A local average in the Blume–Emery–Griffiths model on the hyperkagome lattice

The infinite hyperkagome lattice has sites A to F in each cell (x,y,z). The bonds are A–B(1,0,0), A–C, A–D, A–F(0,0,−1), B–C, B–E, B–F(−1,0,−1), C–D, C–E, D–E(0,−1,0), D–F, E–F(0,1,0) and their translates, where a bare letter means cell 0. Each site has a spin σ = +1, 0 or −1. The Boltzmann weight has a factor (3/5)^(σᵢσⱼ) · (1/2)^(σᵢ²σⱼ²) for each bond and 4^(σᵢ²) for each site. Bound ⟨σᵢ²⟩ on site D, averaged over the lattice's symmetries, in any periodic Gibbs state.

Bounds are rounded outwards (lower ones down, upper ones up), and the gaps between them come from the printed numbers.

Averaging over lattice symmetries and reversing all spins keeps a state Gibbs. In a Gibbs state any finite set of free sites has Boltzmann probabilities given its boundary (the Dobrushin–Lanford–Ruelle equations), but the boundary's distribution is unknown. So any quantity's average lies between its least and greatest conditional mean, and terms that average to zero by symmetry may be added to it first. The tables give these conditional means, with one boundary state for each distinct row of means, and in each ⟨X⟩ is the wanted average.

Let site 0 = A be free, with the boundary 1 = B(1,0,0), 2 = C, 3 = D, 4 = F(0,0,−1). Take X = σ₀², Y = (σ₁² + σ₂² + σ₃² + σ₄²)/4, V = (σ₀σ₁ + σ₀σ₂ + σ₀σ₃ + σ₀σ₄)/4 and W = (σ₁σ₄ + σ₂σ₃)/2. By symmetry ⟨X⟩ = ⟨Y⟩ and ⟨V⟩ = ⟨W⟩.
boundary | odds +:0:− | X | Y | V | W | X − (5/14)(X − Y) | X − (13/37)(X − Y) + (3/37)(V − W)
++++ | 6561:202500:390625 | 0.662 | 1 | −0.640 | 1 | 0.783 | 0.648
+++0 | 729:6750:15625 | 0.708 | 3/4 | −0.484 | 1/2 | 0.723 | 0.643
+++− | 81:900:625 | 353/803 | 1 | −0.169 | 0 | 0.640 | 0.623
++00 | 81:225:625 | 706/931 | 1/2 | −0.292 | 0 | 0.666 | 0.644
++0− | 9:30:25 | 17/32 | 3/4 | −1/16 | −1/2 | 0.609 | 0.644
++−− | 1:4:1 | 1/3 | 1 | 0 | −1 | 4/7 | 24/37
+00+ | 81:225:625 | 706/931 | 1/2 | −0.292 | 1/2 | 0.666 | 0.603
+000 | 18:15:50 | 68/83 | 1/4 | −8/83 | 0 | 0.616 | 0.611
+00− | 1:1:1 | 2/3 | 1/2 | 0 | −1/2 | 0.607 | 24/37
+0−+ | 9:30:25 | 17/32 | 3/4 | −1/16 | 1/2 | 0.609 | 0.563
+0−0 | 1:1:1 | 2/3 | 1/2 | 0 | 0 | 0.607 | 0.608
+−−+ | 1:4:1 | 1/3 | 1 | 0 | 1 | 4/7 | 0.486
0000 | 4:1:4 | 8/9 | 0 | 0 | 0 | 4/7 | 0.577
X − (5/14)(X − Y) is least at ++−−, +−−+ and 0000, so ⟨X⟩ ≥ 4/7. X − (13/37)(X − Y) + (3/37)(V − W) is greatest at ++−− and +00−, so ⟨X⟩ ≤ 24/37.

Let sites 0 = A and 1 = B(1,0,0) be free, with the boundary 2 = C, 3 = D, 4 = F(0,0,−1), 5 = C(1,0,0), 6 = E(1,0,0). Take X = (σ₀² + σ₁²)/2, Y = (σ₂² + σ₃² + σ₄² + σ₅² + σ₆²)/5 and V = σ₄². By symmetry ⟨X⟩ = ⟨Y⟩ and ⟨X⟩ = ⟨V⟩.
boundary | X | Y | V | X − (5/21)(X − Y) − (1/29)(X − V) | X − (5/31)(X − Y) − (1/13)(X − V)
+++++ | 0.565 | 1 | 1 | 0.684 | 0.669
++++0 | 0.600 | 4/5 | 1 | 0.661 | 0.663
++++− | 0.5209 | 1 | 1 | 0.651 | 0.635
+++00 | 0.654 | 3/5 | 1 | 0.653 | 0.672
+++0− | 0.6069 | 4/5 | 1 | 0.666 | 0.668
+++−− | 0.568 | 1 | 1 | 0.686 | 0.671
++0++ | 0.6337 | 4/5 | 0 | 0.651 | 0.612
++0+0 | 0.685 | 3/5 | 0 | 0.641 | 0.619
++0+− | 0.632 | 4/5 | 0 | 0.650 | 0.610
++000 | 0.7508 | 2/5 | 0 | 0.641 | 0.636
++00− | 0.733 | 3/5 | 0 | 0.676 | 0.655
++0−− | 0.71293 | 4/5 | 0 | 0.709 | 0.67213
++−++ | 0.4556 | 1 | 1 | 0.60399 | 0.585
++−+0 | 0.526 | 4/5 | 1 | 0.608 | 0.607
++−+− | 0.476 | 1 | 1 | 0.619 | 0.601
++−00 | 71/116 | 3/5 | 1 | 0.623 | 0.640
++−0− | 0.589 | 4/5 | 1 | 0.653 | 0.655
+0++0 | 0.6337 | 3/5 | 1 | 0.638 | 0.656
+0++− | 0.5483 | 4/5 | 1 | 0.624 | 0.624
+0+00 | 0.685 | 2/5 | 1 | 0.628 | 0.663
+0+0− | 0.632 | 3/5 | 1 | 0.637 | 0.655
+00+0 | 0.730 | 2/5 | 0 | 0.626 | 0.621
+00+− | 0.663 | 3/5 | 0 | 0.625 | 0.602
+0000 | 0.787 | 1/5 | 0 | 0.620 | 0.632
+000− | 0.7586 | 2/5 | 0 | 0.647 | 0.642
+0−+0 | 64/109 | 3/5 | 1 | 0.604 | 0.621
+0−00 | 0.663 | 2/5 | 1 | 0.612 | 0.647
+−+00 | 0.587 | 3/5 | 1 | 0.604 | 0.621
+−0+− | 64/109 | 4/5 | 0 | 0.618 | 0.576
+−000 | 211/301 | 2/5 | 0 | 0.605 | 0.599
00+00 | 0.730 | 1/5 | 1 | 0.613 | 0.665
00000 | 664/799 | 0 | 0 | 0.605 | 0.633
X − (5/21)(X − Y) − (1/29)(X − V) is least at ++−++, so ⟨X⟩ ≥ 0.6039. X − (5/31)(X − Y) − (1/13)(X − V) is greatest at ++0−−, so ⟨X⟩ ≤ 0.6722.

Using every such identity gives a linear program for the boundary states' probabilities. Each row below adds one set of free sites, which replaces any that it contains. Gaps are relative to |⟨σᵢ²⟩ − 2/3|, the distance from random states, which is 0.0381 at the last row's midpoint.
region added | unknowns | ⟨σᵢ²⟩ ≥ | ⟨σᵢ²⟩ ≤ | gap | time
each single site | 17 | 0.592 | 0.644 | 136% | <0.01 s
A, B(1,0,0) | 70 | 0.618 | 0.636 | 47% | 0.02 s
F(0,0,−1), A, B(1,0,0) | 76 | 0.618 | 0.634 | 42% | 0.02 s
A, C, B(1,0,0) | 272 | 0.6237 | 0.6336 | 26% | 0.1 s
A, B, C, B(1,0,0) | 650 | 0.6251 | 0.6320 | 18% | 0.8 s

In row 4, the range is [0.4477, 0.8019] from one region and its own symmetries alone, [0.6108, 0.6516] with identities between single sites and [0.6231, 0.6336] with those between pairs. With the weight (3/5)^(σᵢσⱼ) changed to w^(σᵢσⱼ), row 4 gives [0.7050, 0.7279] at w = 1/4, [0.6608, 0.6829] at w = 2/5, [0.6065, 0.6097] at w = 3/4 and [0.6002, 0.6019] at w = 5/6.